Bounds on ground-state correlations in the Kondo–Hubbard model on the triangular lattice at n = 1

Spin-½ electrons move on an infinite two-dimensional lattice. Each site i also has a localized spin ½, labelled i′. The bond vectors, in the lattice basis, are (1,0), (0,1), (1,1). Each site has six bonds.

  H = −Σ_bonds t T_ij + Σ_sites [U d_i + J_K S_i·S_i′],

with T_ij = Σ_σ (c†_iσ c_jσ + h.c.), n_i = n_i↑ + n_i↓, d_i = n_i↑ n_i↓ and S_i the spin at i. Here t = 1, U = 2 and J_K = 2. There is n = 1 electron per site, and e is the ground-state energy per site. What can be proved about ⟨d(00)⟩ and ⟨S(00)·S(00′)⟩ and about other local means, in any ground state averaged over the translations and point symmetries of H? Sites are named by position, so 10 is the site at (1,0).

Bounds and proved ranges are rounded outwards (lower ends down, upper ends up), and a tiny safety margin can shift even round values. Percentages and ratios come from the printed numbers.

Averaging also over spin rotations changes none of the means bounded here. The state's expectation values (moments) have the given density, and obey four more kinds of constraint. Minimizing and maximizing a mean over all symmetric moments that do so is a semidefinite program, whose dual certifies the range.

Positivity: ⟨O†O⟩ ≥ 0 for every O on one bond, and for all linear combinations of the following. Operators are taken from windows: those of radius 0 to 3, counted in bonds, around the sites 00 01 hold 2, 10, 24 and 44 sites. The largest supplies c_i; {b_i, S_i′ c_i}. That of radius 0 supplies S_i; {n_i, n_i², S_i S_i′}; c_i c_i; c†_i c_j; c_i c_j; ñ_i c_j; S_i c_j; c†_i c_j c_j; S_i S_j; S_i b_j. Here a pair i, j is a bond; ñ_i = n_i − 1; b_iσ = (2n_i,−σ − 1)c_iσ. Adjoints and all spin components are included, and an index may be primed. These involve 684 moments and give e ≥ −2.265.

Energy: a ground state lies below every trial state. Uncorrelated sites, filled at random so as to minimize just the on-site terms, have energy −1.5. A Fermi sea among frozen local spins (hardly any net spin) gives e ≤ −1.579. Separate strips holding 11/15 of the bonds, in matrix-product states of bond dimension 120, give e ≤ −1.952. So the moments' energy is held below −1.952.

Stationarity: ⟨[H, O]⟩ = 0 for every number-conserving O. A search among O of low degree gave seven independent equations with no new moments, raising the bound to −2.258.

Stability: the state is a ground state of H − μN for some chemical potential μ, so ⟨O†[H − μN, O]⟩ ≥ 0. This is imposed for linear combinations of one-site operators from the window of radius 0. Since μ is unknown, they have to conserve N. For Hermitian O it is the sum rule ⟨[O, [H, O]]⟩ ≥ 0, and with X_ij = Σ_σ (c†_iσ c_jσ + h.c.) n_i,−σ:
  O = n(00) gives 6⟨T(00,01)⟩ ≥ 0;
  O = d(00) gives 6⟨X(00,01)⟩ ≥ 0;
  O = Sᶻ(00) gives −(4/3)⟨S(00)·S(00′)⟩ + 1.5⟨T(00,01)⟩ ≥ 0.

The table has the proved ranges as constraints are added, and then as some are weakened again.
constraints | ⟨d(00)⟩ | ⟨S(00)·S(00′)⟩ | seconds
single bonds and energy | 0.002 to 0.470 | −0.746 to 0.235 | 0.1
positivity and energy | 0.011 to 0.222 | −0.721 to −0.195 | 10
+ stationarity | 0.020 to 0.217 | −0.685 to −0.199 | 10
+ stability | 0.020 to 0.217 | −0.680 to −0.209 | 10
all four, with the mean-field ceiling −1.579 | 0.016 to 0.303 | −0.681 to −0.083 | 9
no energy ceiling | 0.016 to 0.501 | −0.681 to 0.001 | 8
no energy ceiling and no stability | 0.000 to 0.501 | −0.688 to 0.250 | 7
For ⟨d(00)⟩, stationarity narrows the range by 6.6%. With no ceiling it is 2.5 times as wide. For ⟨S(00)·S(00′)⟩, stationarity narrows the range by 7.6%, and stability then narrows it by 3.1%. With no ceiling it is 1.4 times as wide, and there stability cuts 27% of the range.

With all constraints, and P_ij = c†_i↑ c†_i↓ c_j↓ c_j↑ + h.c., the proved ranges are these, beside uncertified values.
mean | bonds apart | proved range | best trial state | mean field
⟨d(00)⟩ | 0 | 0.020 to 0.217 | 0.076 | 0.207
⟨T(00,01)⟩ | 1 | 0.217 to 0.633 | 0.296 | 0.596
⟨S(00)·S(00′)⟩ | 0 | −0.680 to −0.209 | −0.608 | −0.103
⟨S(00)·S(01)⟩ | 1 | −0.292 to 0.127 | −0.029 | −0.048
⟨S(00′)·S(01′)⟩ | 1 | −0.623 to 0.249 | −0.051 | −0.083
⟨n(00) n(01)⟩ | 1 | 0.759 to 1.164 | 0.977 | 0.953
⟨P(00,01)⟩ | 1 | −0.146 to 0.209 | 0.020 | 0.043

The sign of the spin correlation is antiferromagnetic for ⟨S(00)·S(00′)⟩, and left open for ⟨S(00)·S(01)⟩ and ⟨S(00′)·S(01′)⟩. The ranges exclude the mean-field value of ⟨S(00)·S(00′)⟩. The energy itself is known to 68% of the 0.452 gained over the uncorrelated sites: −2.258 ≤ e ≤ −1.952.